Using the spin of an open shell in a 2-RDM bound: H₆⁻ on a square lattice with spacing 2.40 Å

H₆⁻, on the sites (0,0), (0,1), (1,0), (2,0), (3,0), (4,0) of a square lattice with spacing 2.40 Å. We keep all 7 electrons, in 6 delocalized ROHF/cc-pVDZ orbitals of the quartet, named by their main parts. Filled in the mean field: 1 = s(H3) + s(H4) + s(H5), 2 = s(H3) − s(H5). Half filled: 3 = s(H1) + s(H2), 4 = s(H6), 5 = s(H1) − s(H2) − s(H6). Empty: 6 = s(H3) − s(H4) + s(H5).

H = Σ h_pq E_pq + ½ Σ (pq|rs)(E_pq E_rs − δ_qr E_ps), where E_pq = a_p†a_q + b_p†b_q, and a and b annihilate up and down electrons. Our bounds are for this finite model, defined by these rounded integrals, with h_pq = h_qp, (pq|rs) = (qp|rs) = (rs|pq) and all others zero. Repulsion integrals under 15 were replaced by their mean field. All energies are in millihartree.
h11 = −1275, h22 = −1237, h33 = −1144, h44 = −1039, h55 = −1127, h66 = −1203, h12 = −34, h13 = 4, h14 = −7, h15 = −15, h16 = 44, h23 = −9, h24 = −5, h25 = 29, h26 = −26, h34 = 26, h35 = −36, h36 = −13, h45 = −54, h46 = −38, h56 = 3
(11|11) = 315, (11|22) = 257, (11|33) = 116, (11|44) = 131, (11|55) = 130, (11|66) = 344, (22|22) = 296, (22|33) = 128, (22|44) = 153, (22|55) = 151, (22|66) = 279, (33|33) = 448, (33|44) = 121, (33|55) = 306, (33|66) = 117, (44|44) = 461, (44|55) = 152, (44|66) = 135, (55|55) = 400, (55|66) = 131, (66|66) = 395
(12|12) = 105, (16|16) = 123, (26|26) = 105, (34|34) = 46, (35|35) = 116, (45|45) = 90
(11|13) = −18, (11|14) = −20, (11|16) = −52, (11|23) = −16, (11|24) = 19, (11|25) = −23, (11|46) = 16, (22|16) = 55, (22|23) = −18, (22|24) = 20, (22|25) = −24, (22|35) = 17, (33|12) = 36, (33|23) = 33, (33|26) = 29, (33|34) = −87, (33|35) = −69, (33|45) = 98, (44|12) = −41, (44|14) = 24, (44|24) = −53, (44|26) = −31, (44|34) = 59, (44|35) = −26, (44|45) = −128, (44|46) = −27, (55|12) = 39, (55|15) = 18, (55|23) = 30, (55|25) = 39, (55|26) = 29, (55|35) = 88, (55|45) = 90, (55|56) = −23, (66|13) = −21, (66|14) = −23, (66|16) = −63, (66|23) = −19, (66|24) = 21, (66|25) = −26, (66|46) = 19
(12|26) = 102, (12|45) = 32, (12|46) = 16, (12|56) = −21, (16|46) = −15, (23|45) = 19, (24|45) = 25, (25|35) = 20, (26|45) = 24, (26|46) = 16, (26|56) = −21, (34|35) = 49, (34|45) = −36, (35|45) = 23

How cheaply can we narrow the window on the energy E of the lowest quartet, and how much comes from its spin alone? The variational 2-RDM (two-electron reduced density matrix) lower bound, or bootstrap, is a semidefinite program. Its unknowns are the one- and two-body moments (expectation values), and it minimizes ⟨H⟩ under conditions that the true state meets. The moments that it finds, the minimizer, need not be those of any state. They can be taken real, and averaged over spin rotations. For an open shell, averaging over rotations makes the program smaller but the bound weaker. We start with the sum rules ⟨N⟩ = 7, ⟨E_pq N⟩ = 7⟨E_pq⟩ and ⟨S²⟩ = 15/4, and with ⟨O†O⟩ ≥ 0 for every O that removes two electrons (the P condition), adds two (Q) or moves one (G). Our plan from the start is to take the state with Sz = S in place of the average over rotations. In the first step we compare that with some cheap conditions, and then we set a target for the gap. At each later step we try further conditions, going on to larger ones, up to a limit, if none gains much. We shortlist them by their results, and from that list keep the cheapest that meets the target, or else the cheapest that gains at least half as much as the best.

For orbital 1, say, α1 = a1†a1, β1 = b1†b1, α1′ = 1 − α1, n1 = E11, m1 = 2 − n1, S1 is its spin, and s1 projects on single occupation. A configuration lists the number of electrons in each orbital. The upper bound comes from a trial state, here the lowest quartet eigenvector, at −5023.02. Its main configurations, with their weights rounded down, are 221110 84.9%, 021112 6.2%, 201112 4.9%, 121111 1.3%, 122110 0.45%, 211102 0.28%. Numbers are computed in floating point unless they are called proved. Proved bounds are rounded outwards. Unproved energies and gains can be off by 1 in their last digit, as we round them so that they add up. Working uses the printed numbers, an expectation value given without working uses the unrounded moments, and a 0 may be a small number rounded.

Step 1. P, Q and G give −5090.23, which leaves a gap of 67.21. We show a few of the moments, rounded, in units of 10⁻³. We mostly pick ones that differ a lot from the trial state's, or that a test below depends on.
moment | meaning | trial state | minimizer
m2 | holes in orbital 2 | 117 | 606
n6 | electrons in orbital 6 | 267 | 878
s5 | orbital 5 singly occupied | 996 | 722
S2·S4 | spin correlation of orbital 2 and s(H6) | 1 | −163
S2·S5 | spin correlation of orbital 2 and orbital 5 | −1 | −157
E53 | an electron from orbital 3 to orbital 5 | −3 | 48
E54 | an electron from s(H6) to orbital 5 | 1 | 36
Against the trial state, the minimizer changes the terms of H that move no electrons by +147.7. Among the others, it saves most on moving an electron from s(H6) to orbital 5 (−48.2), then an electron from orbital 3 to orbital 5 (−35.0), then an electron from orbital 2 to orbital 5 (−34.2).

Erdahl's T1 condition is ⟨O†O + OO†⟩ ≥ 0 for any sum O of products of three annihilators. The three-body terms cancel. T2 is like T1, but for products of a creator followed by two annihilators. Braces limit O to some orbitals. Three sets in braces give the orbitals for each of O's three factors. Doublet or quartet limits O to that spin.
A condition's cost is its number of Lagrange multipliers: one for an equation or inequality, and r(r + 1)/2 for each spin block with r rows, which makes 2034 for P, Q and G. Its least eigenvalue is that of its matrix at the current minimizer, in the moments' units, with a row for each distinct product of operators. Its gain is the rise in the bound when we add it and solve again.
Instead of averaging over rotations, we can take the member |ψ⟩ of the multiplet with Sz = S. Its up and down moments are then separate unknowns, the sum rules say that N↑ − 5, N↓ − 2 and S₊ = Σ a_p†b_p annihilate it, and each block has one change in Sz instead of one spin.
To search for good orbitals for a type of condition, we estimate the gains of many choices, solve with up to three of the most promising, and list the best. Other candidates may just take the orbitals of a numbered test. In all we solve with 9 conditions, and list 4.
condition | cost | least eigenvalue | gain
T1 on {5}{2,3,4}{2,3,4,5,6} | 192 | −76 | 5.95
quartet T2 on {2,4,5,6} | 300 | −6.9 | 0.01
T2 on {4,5}†{1,5,6}{2,3,6} | 731 | −106 | 3.34
P, Q and G for Sz = S | 5772 | – | 54.10
Taking Sz = S gains most in this table, but we put a low cap on the others' cost. Adding all of T1 instead would gain 44.68 at a cost of 2695. As planned, we take Sz = S from now on, and the gap falls to 13.11. We set a target of 2.

Step 2.
moment | meaning | trial state | minimizer
m2 | holes in orbital 2 | 117 | 472
m1n6 | holes in orbital 1 times electrons in orbital 6 | 279 | 497
α4 − β4 | spin density of s(H6) | 994 | 589
α6 − β6 | spin density of orbital 6 | 15 | 357
E54 | an electron from s(H6) to orbital 5 | 1 | 11

To find the numbered tests, we scan thousands of simple inequalities at the minimizer, and pick a few that it breaks, favouring short ones with a large estimated gain.

(1) X = α6 + β6 − β1′ takes integer values, so X(X − 1) ≥ 0.
⟨½X(X − 1)⟩ = ⟨β1′ − β1′α6 − β1′β6 + α6β6⟩ = 288 − 269 − 134 + 91 = −24, which is impossible. The trial state gives 59. Mixing in 24/83 ≈ 29% of the trial state would repair it, so alone it can close at most that much of the gap.

We can ask that a few orbitals have a positive reduced density matrix, with only the electron numbers and spins that the other orbitals can complete. Its higher moments are new unknowns, shared with any other condition on those orbitals. Spin-resolved P, Q and G count only the part of O|ψ⟩ whose spin equals its Sz = M ≥ 0. With O′ = [S₊, O] and O″ = [S₊, O′], its squared norm is ⟨O†O⟩ − ⟨O′†O′⟩/(2M + 2) + ⟨O″†O″⟩/(2(2M + 2)(2M + 3)).
We solve with 13 conditions, and list 9.
condition | cost | least eigenvalue | gain
(1) alone | 1 | – | 0.30
(1) for every choice of orbitals | 30 | – | 0.30
T1 on {1,2,6} | 92 | −51 | 3.07
density matrix of {1,2,6} | 109 | – | 3.39
T2 on {1,2} | 116 | 18 | 0.00
T2 on {1,2,3,4,5}†{6}{1,6} | 450 | −4.9 | 0.02
spin-resolved P | 906 | 0 | 0.00
spin-resolved Q | 906 | 0 | 0.00
spin-resolved G | 3960 | −1.5 | 0.11
We keep T1 on {1,2,6}, and the gap falls to 10.04.

Step 3. The unit is now 10⁻⁴.
moment | meaning | trial state | minimizer
n6 | electrons in orbital 6 | 2669 | 6772
α4 − β4 | spin density of s(H6) | 9940 | 5738
α6 − β6 | spin density of orbital 6 | 149 | 3838
E54 | an electron from s(H6) to orbital 5 | 14 | 41
E54m4 | an electron from s(H6) to orbital 5, times holes in s(H6) | 16 | −580

(2) This tests the amplitude for moving an electron from s(H6) to orbital 5 with the T1 operators u = b1a4b4, v = b2a4b4, w = b2a4b5 and x = b2b4a5, writing (u,v) for ⟨u†v + vu†⟩.
(u,u) = ⟨β1α4β4 + β1′α4′β4′⟩ = ⟨β1′ − β1′α4 − β1′β4 + α4β4⟩ = 360
(v,v) = ⟨β2α4β4 + β2′α4′β4′⟩ = ⟨β2′ − β2′α4 − β2′β4 + α4β4⟩ = 637
(w,w) = ⟨β2α4β5 + β2′α4′β5′⟩ = ⟨β2′ − β2′α4 − β2′β5 + α4β5⟩ = 1154
(x,x) = ⟨β2β4α5 + β2′β4′α5′⟩ = ⟨β2′ − β2′β4 − β2′α5 + β4α5⟩ = 1232
(u,v) = ⟨−b2†b1 + b2†b1α4 + b2†b1β4⟩ = 427
(u,w) = ⟨b2†b5†b4b1⟩ = −101
(u,x) = ⟨−a5†b2†b1a4⟩ = 52
(v,w) = ⟨−b5†b4β2′ + b5†b4α4⟩ = 593
(v,x) = ⟨a5†a4β2′ − a5†a4β4⟩ = −328
(w,x) = ⟨−a4†b5†b4a5⟩ = 93
For O = 3u − 3v + 2w − x, (O,O) = 9(360) + 9(637) + 4(1154) + 1232 − 18(427) + 12(−101) − 6(52) − 12(593) + 6(−328) − 4(93) = −3845, which is impossible. The trial state gives 1016. So alone it can close at most 3845/4861 ≈ 79% of the gap.

We solve with 14 conditions, and list 10.
condition | cost | least eigenvalue | gain
(2) alone | 1 | – | 0.22
(2) with any coefficients | 10 | −177 | 0.25
T1 on {3,4,5} | 92 | −112 | 0.18
density matrix of {1,2,4} | 109 | – | 0.04
density matrix of {1,2,6} | 109 | – | 0.32
T2 on {1,2} | 116 | 184 | 0.00
T1 on {1,2}{4,5}{4,5,6} | 548 | −551 | 3.29
spin-resolved Q | 906 | 0 | 0.00
spin-resolved P | 906 | 0 | 0.00
spin-resolved G | 3960 | −15 | 0.18
The last addition has cut the gain of the density matrix of {1,2,6} from 3.39 to 0.32. We keep T1 on {1,2}{4,5}{4,5,6}, and the gap falls to 6.75.

Step 4.
moment | meaning | trial state | minimizer
m2 | holes in orbital 2 | 1166 | 3785
m1n6 | holes in orbital 1 times electrons in orbital 6 | 2793 | 4264
α4 − β4 | spin density of s(H6) | 9940 | 7096
α6 − β6 | spin density of orbital 6 | 149 | 2501
E54 | an electron from s(H6) to orbital 5 | 14 | 81
Against the trial state, the minimizer changes the terms of H that move no electrons by +71.4. Among the others, it saves most on moving an electron from s(H6) to orbital 5 (−22.5), then an electron from orbital 3 to orbital 5 (−13.8), then an electron from orbital 2 to orbital 5 (−11.5).

(3) This tests the amplitude for moving a pair from orbital 2 to orbital 6 with the T1 operators u = b1a6b6, v = b1a2b2, w = b1b2a4 and x = b1b2a5.
(u,u) = ⟨β1α6β6 + β1′α6′β6′⟩ = ⟨β1′ − β1′α6 − β1′β6 + α6β6⟩ = 341
(v,v) = ⟨β1α2β2 + β1′α2′β2′⟩ = ⟨1 − β1′ − α2′ − β2′ + β1′α2′ + β1′β2′ + α2′β2′⟩ = 5594
(w,w) = ⟨β1β2α4 + β1′β2′α4′⟩ = ⟨α4 + β1′β2′ − β1′α4 − β2′α4⟩ = 6113
(x,x) = ⟨β1β2α5 + β1′β2′α5′⟩ = ⟨α5 + β1′β2′ − β1′α5 − β2′α5⟩ = 6067
(u,v) = ⟨a6†b6†b2a2⟩ = −1288
(u,w) = ⟨−a6†b6†b2a4⟩ = 605
(u,x) = ⟨−a6†b6†b2a5⟩ = −689
(v,w) = ⟨−a4†a2 + a4†a2β1′ + a4†a2β2′⟩ = 142
(v,x) = ⟨−a5†a2 + a5†a2β1′ + a5†a2β2′⟩ = −113
(w,x) = ⟨a5†a4 − a5†a4β1′ − a5†a4β2′⟩ = −34
For O = 12u + 3v − w + x, (O,O) = 144(341) + 9(5594) + 6113 + 6067 + 72(−1288) − 24(605) + 24(−689) − 6(142) + 6(−113) − 2(−34) = −13624, which is impossible. The trial state gives 9132. So alone it can close at most 13624/22756 ≈ 60% of the gap.

We solve with 12 conditions, and list 9.
condition | cost | least eigenvalue | gain
(3) alone | 1 | – | 0.25
T1 on {3,4,5} | 92 | −82 | 0.13
density matrix of {1,2,6} | 109 | – | 0.46
density matrix of {1,2,4} | 109 | – | 0.01
T1 on {1}{2,6}{2,4,5,6} | 336 | −262 | 0.97
T1 on {2,6}{1,2,4}{1,2,6} | 440 | −331 | 2.09
spin-resolved Q | 906 | 0 | 0.00
spin-resolved P | 906 | 0 | 0.00
spin-resolved G | 3960 | −28 | 0.22
The last addition has raised the gain of the density matrix of {1,2,6} from 0.32 to 0.46. We keep T1 on {2,6}{1,2,4}{1,2,6}, and the gap falls to 4.66.

Step 5.
moment | meaning | trial state | minimizer
m2 | holes in orbital 2 | 1166 | 3168
α4 − β4 | spin density of s(H6) | 9940 | 7946
α6 − β6 | spin density of orbital 6 | 149 | 2097
E54 | an electron from s(H6) to orbital 5 | 14 | 77
E54² | a pair from s(H6) to orbital 5 | −1 | −297

(4) This tests the amplitude for moving an electron from orbital 2 to orbital 5 with the T1 operators u = b3a4b4, v = b3a5b5, w = b2b3a5 and x = b2b3a4.
(u,u) = ⟨β3α4β4 + β3′α4′β4′⟩ = ⟨1 − β3 − α4 − β4 + β3α4 + β3β4 + α4β4⟩ = 160
(v,v) = ⟨β3α5β5 + β3′α5′β5′⟩ = ⟨1 − β3 − α5 − β5 + β3α5 + β3β5 + α5β5⟩ = 280
(w,w) = ⟨β2β3α5 + β2′β3′α5′⟩ = ⟨β2′ − β2′β3 − β2′α5 + β3α5⟩ = 510
(x,x) = ⟨β2β3α4 + β2′β3′α4′⟩ = ⟨β2′ − β2′β3 − β2′α4 + β3α4⟩ = 707
(u,v) = ⟨a5†b5†b4a4⟩ = −148
(u,w) = ⟨a4†b4†b2a5⟩ = −25
(u,x) = ⟨−b4†b2 + b4†b2β3 + b4†b2α4⟩ = 243
(v,w) = ⟨−b5†b2 + b5†b2β3 + b5†b2α5⟩ = −321
(v,x) = ⟨a5†b5†b2a4⟩ = 95
(w,x) = ⟨−a5†a4β2′ + a5†a4β3⟩ = −215
For O = 4u + 4v + 2w − x, (O,O) = 16(160) + 16(280) + 4(510) + 707 + 32(−148) + 16(−25) − 8(243) + 16(−321) − 8(95) − 4(−215) = −2329, which is impossible. The trial state gives 1478. So alone it can close at most 2329/3807 ≈ 61% of the gap.

We solve with 23 conditions, and list 12. From a long list like this one we also drop some at random, but never the best of all.
condition | cost | least eigenvalue | gain
(4) alone | 1 | – | 0.11
(4) with any coefficients | 10 | −64 | 0.12
density matrix of {1,2,3} | 109 | – | 0.00
density matrices of {1,2,3}, {1,2,4} and {1,2,5} | 327 | – | 0.00
T1 on {1}{2,6}{2,4,5,6} | 336 | −75 | 0.26
T1 on {2,4,5}{3,4,5}{3,4,5} | 482 | −222 | 1.13
T1 on {2,3,4,5} | 620 | −228 | 1.23
spin-resolved P | 906 | 0 | 0.00
spin-resolved Q | 906 | 0 | 0.00
T1 on {1,2,4,5,6} | 2660 | −248 | 3.24
T1 on {2,3,4,5,6} | 2660 | −289 | 2.18
spin-resolved G | 3960 | −27 | 0.16
We keep T1 on {1,2,4,5,6}, and the gap falls to 1.42.

T2′ extends T2 by letting each of its two squares add its own single annihilators, on any of the same orbitals, to O.
That meets the target. All three spin-resolved conditions, in place of our additions, would leave 13.00. Leaving out each addition in turn would lose 0.00, 0.00, 0.00 and 3.24. So T1 on {1,2}{4,5}{4,5,6}, the costliest that the target can spare, could now be dropped, which would save 548 and leave a gap of 1.42. For comparison, P, Q and G for Sz = S would leave 0.01 with all of T1 at a cost of 8610, or 0.21 with all of T2′ at a cost of 109632.

For the conditions that we kept, the Lagrange multipliers write H as a constant plus terms with nonnegative expectation values (a sum-of-squares certificate, too long to print). Rounding them and the trial state, checking in exact arithmetic and rounding the result outwards proves −5024.45 ≤ E ≤ −5023.02.
Evaluating the certificate in the trial state shows where the remaining gap is, rounded so as to add up: 0.18 in P, 0.30 in Q, 0.56 in G and 0.38 in T1 on {1,2,4,5,6}. The other conditions have under 0.01 each.